Two strictly correlated electrons in a triple dot

In the continuous plane, the density ρ is a sum of normalized Gaussians ∝ exp(−a|r − R|²) with centres R on the z axis: weight 1 with a = 1 at z = 0, weight 0.5 with a = 2 at z = 1.5 and weight 0.5 with a = 1 at z = 3. At distance d the two electrons repel with 1/d. V is the least mean repulsion of any plan, a joint distribution of their positions with density ρ.

Bounds on V are rounded outwards (lower ones down, upper ones up). Percentages come from the printed numbers.

Let s be the distance from the z axis. Each electron has ⟨z⟩ = 1.125, a variance of 1.98 in z, and ⟨s²⟩ = 0.438. The mean d² is at most about 4(1.98 + 0.438), which would need a fixed centre of mass. As 1/d is falling and convex in d², V ≥ 0.321, which misses by 14% of V (in percentages, the best upper bound below stands for V). Independent electrons would repel by 0.886 (uncertified).

Putting them on opposite sides of the axis keeps ρ and maximizes d² = (z − z′)² + (s + s′)², which leaves a transport problem in the half-plane of (z, s). On a mesh, a plan that pairs cells gives an upper bound. A bilinear Kantorovich potential with u(r) + u(r′) ≤ 1/d everywhere gives V ≥ ∫ρu. Both allow for the curvature of 1/d, at most 2/d³, inside the cells, and for the density beyond the mesh.
cells | V ≥ | V ≤ | gap/V | time
18×6 | 0.340 | 0.379 | 10% | 0.2 s
30×10 | 0.3658 | 0.3743 | 2.3% | 0.6 s
48×16 | 0.37063 | 0.37309 | 0.66% | 4 s
72×24 | 0.37173 | 0.37270 | 0.26% | 26 s
108×36 | 0.37212 | 0.37254 | 0.11% | 260 s

Moving the dots, with their shapes fixed (72×24 cells):
centres | V ≥ | V ≤
0, 0.375, 0.75 | 0.5826 | 0.5850
0, 0.75, 1.5 | 0.5133 | 0.5151
0, 2.25, 4.5 | 0.2791 | 0.2798

The rest is uncertified, from the finest mesh. For an electron at a given z, the table has the density per unit length, the mean number to its left, its partner's mean position and distance, u on and off the axis, and half the Hartree potential on the axis, which an independent partner would give. Only the potentials' slopes are comparable.
z | per length | number to the left | partner's z | distance | u, s = 0 | u, s = 0.5 | ½v_H
−1 | 0.21 | 0.08 | 1.4 | 2.6 | 0.096 | 0.085 | 0.74
−0.5 | 0.44 | 0.24 | 1.8 | 2.5 | 0.175 | 0.161 | 0.99
0 | 0.57 | 0.50 | 2.3 | 2.7 | 0.245 | 0.232 | 1.15
0.5 | 0.49 | 0.77 | 2.8 | 2.8 | 0.302 | 0.288 | 1.18
1 | 0.45 | 1.00 | 2.5 | 3.0 | 0.351 | 0.331 | 1.20
1.5 | 0.49 | 1.24 | −0.6 | 2.5 | 0.304 | 0.278 | 1.21
2 | 0.36 | 1.46 | −0.3 | 2.5 | 0.225 | 0.207 | 1.05
2.5 | 0.27 | 1.61 | 0.04 | 2.7 | 0.151 | 0.139 | 0.89
3 | 0.29 | 1.75 | 0.3 | 2.9 | 0.088 | 0.079 | 0.80
3.5 | 0.22 | 1.88 | 0.6 | 3.1 | 0.032 | 0.025 | 0.67
4 | 0.10 | 1.96 | 0.9 | 3.3 | −0.020 | −0.025 | 0.52

The plan has a correlation coefficient of −0.49 along the axis and −0.77 across it. Its mean d² is 7.459, against the limit of 9.67, and d has mean 2.715 and spread 0.30. With 0.89 electrons below z = 0.75, both lie on one side of it with probability 0.11; the least possible is 0.11, and independence gives 0.51.